Keeping one direction of a positive remainder for a sum of exponentials

(a) A particle in three dimensions has H = −∇² + V with V = −60e^(−r) − 2e^(−2r) (ħ²/2m = 1). E₀ is its lowest energy. Compare V with a solvable potential, then improve that bound by the Cauchy–Schwarz inequality.
(b) As in (a), with V = −60e^(−r) − 4e^(−2r).

Bounds are rounded outwards (lower ones down, upper ones up). Percentages come from the rounded numbers as printed.

(a) The ground state has no node, so work among s states. On u = rψ, with u(0) = 0, H acts as −u″ + Vu. Put z = 1 − e^(−r) ∈ (0, 1), so that z′ = 1 − z and V = −62 + 64z − 2z².

With the Hulthén potential V₀ = −5/z, H₀ has levels eₙ = −(5 + (n + 1)²)²/(2n + 2)² while (n + 1)² < 5, and a continuum from −5. It has φ = z e^(−2r) at energy e₀ = −9 and a gap Δ = 63/16 above it. The remainder P = V − V₀ + 27 is nonnegative,
  z(V − V₀ + 27) = 5 − 35z + 64z² − 2z³ = (245/4)(z − 2/7)² + z²(11/4 − 2z) ≥ 0
and dropping it gives E₀ ≥ −9 − 27 = −36.

Keep instead P ≥ |Pφ⟩⟨Pφ|/⟨P⟩ and H₀ ≥ e₀ + Δ(1 − |φ⟩⟨φ|). Their sum exceeds e₀ by at least the lower eigenvalue δ of a 2 × 2 matrix on the span of φ and Pφ, with trace Δ + ⟨P²⟩/⟨P⟩ and determinant Δ⟨P⟩. Averaging over the normalized φ², ⟨zⁿ⁺¹⟩/⟨zⁿ⟩ = (n + 3)/(n + 7), so ⟨1/z²⟩ = 15, ⟨1/z⟩ = 3, ⟨z⟩ = 3/7, ⟨z²⟩ = 3/14, ⟨z³⟩ = 5/42 and ⟨z⁴⟩ = 1/14. Then
  ⟨P⟩ = ⟨5/z − 35 + 64z − 2z²⟩ = 15 − 35 + 192/7 − 3/7 = 7
  ⟨P²⟩ = ⟨25/z² − 350/z + 1865 − 4500z + 4236z² − 256z³ + 4z⁴⟩ = 375 − 1050 + 1865 − 13500/7 + 6354/7 − 640/21 + 2/7 = 2918/21
  trace = 63/16 + (2918/21)/7 = 55949/2352 and determinant = 441/16
so E₀ ≥ −36 + δ = −36 + 55949/4704 − √((55949/4704)² − 441/16) > −34.78. From above, φ itself gives E₀ ≤ −36 + 7 = −29.

Take u = (1 + 7z)φ with φ = z e^(−4r), so that u′/φ = 1/z + 9 − 42z. Averaging over the normalized φ², ⟨zⁿ⁺¹⟩/⟨zⁿ⟩ = (n + 3)/(n + 11), so ⟨1/z²⟩ = 45, ⟨1/z⟩ = 5, ⟨z⟩ = 3/11, ⟨z²⟩ = 1/11, ⟨z³⟩ = 5/143 and ⟨z⁴⟩ = 15/1001. Then
  norm = ⟨1 + 14z + 49z²⟩ = 1 + 42/11 + 49/11 = 102/11
  kinetic = ⟨1/z² + 18/z − 3 − 756z + 1764z²⟩ = 45 + 90 − 3 − 2268/11 + 1764/11 = 948/11
  potential = ⟨−62 − 804z − 2144z² + 3108z³ − 98z⁴⟩ = −62 − 2412/11 − 2144/11 + 15540/143 − 210/143 = −52764/143
and E₀ ≤ (948/11 − 52764/143)/(102/11) = −6740/221 < −30.49.

So −34.78 ≤ E₀ ≤ −30.49, a gap of 14% of the binding energy. Numerically (uncertified) E₀ ≈ −30.611. On the same scale the lower bounds −36.00 and −34.78 miss it by 18% and 14%, and the upper bounds −29.00 and −30.49 by 5.3% and 0.40%. The projection recovers 23% of what dropping P lost. Temple's inequality can't use this φ and this gap, because ⟨P⟩ ≥ Δ.

(b) Put z = 1 − e^(−r) ∈ (0, 1), so that z′ = 1 − z and V = −64 + 68z − 4z².

With the Hulthén potential V₀ = −6/z, H₀ has levels eₙ = −(6 + (n + 1)²)²/(2n + 2)² while (n + 1)² < 6, and a continuum from −6. It has φ = z e^(−5r/2) at energy e₀ = −49/4 and a gap Δ = 6 above it. The remainder P = V − V₀ + 24 is nonnegative,
  z(V − V₀ + 24) = 6 − 40z + 68z² − 4z³ = (z − 1/3)²(34/3 − 4z) + 54(z − 8/27)² ≥ 0
and dropping it gives E₀ ≥ −49/4 − 24 = −145/4.

Averaging over the normalized φ², ⟨zⁿ⁺¹⟩/⟨zⁿ⟩ = (n + 3)/(n + 8), so ⟨1/z²⟩ = 21, ⟨1/z⟩ = 7/2, ⟨z⟩ = 3/8, ⟨z²⟩ = 1/6, ⟨z³⟩ = 1/12 and ⟨z⁴⟩ = 1/22. Then
  ⟨P⟩ = ⟨6/z − 40 + 68z − 4z²⟩ = 21 − 40 + 51/2 − 2/3 = 35/6
  ⟨P²⟩ = ⟨36/z² − 480/z + 2416 − 5488z + 4944z² − 544z³ + 16z⁴⟩ = 756 − 1680 + 2416 − 2058 + 824 − 136/3 + 8/11 = 7042/33
  trace = 6 + (7042/33)/(35/6) = 2342/55 and determinant = 35
so E₀ ≥ −145/4 + δ = −145/4 + 1171/55 − √((1171/55)² − 35) > −35.42. From above, φ itself gives E₀ ≤ −145/4 + 35/6 = −365/12 < −30.41.

Take u = (1 + 7z)φ with φ = z e^(−4r), so that u′/φ = 1/z + 9 − 42z. Averaging over the normalized φ², ⟨zⁿ⁺¹⟩/⟨zⁿ⟩ = (n + 3)/(n + 11), so ⟨1/z²⟩ = 45, ⟨1/z⟩ = 5, ⟨z⟩ = 3/11, ⟨z²⟩ = 1/11, ⟨z³⟩ = 5/143 and ⟨z⁴⟩ = 15/1001. Then
  norm = ⟨1 + 14z + 49z²⟩ = 1 + 42/11 + 49/11 = 102/11
  kinetic = ⟨1/z² + 18/z − 3 − 756z + 1764z²⟩ = 45 + 90 − 3 − 2268/11 + 1764/11 = 948/11
  potential = ⟨−64 − 828z − 2188z² + 3276z³ − 196z⁴⟩ = −64 − 2484/11 − 2188/11 + 1260/11 − 420/143 = −53928/143
and E₀ ≤ (948/11 − 53928/143)/(102/11) = −6934/221 < −31.37.

So −35.42 ≤ E₀ ≤ −31.37, a gap of 13% of the binding energy. Numerically (uncertified) E₀ ≈ −31.464. On the same scale the lower bounds −36.25 and −35.42 miss it by 15% and 13%, and the upper bounds −30.41 and −31.37 by 3.3% and 0.30%. The projection recovers 17% of what dropping P lost.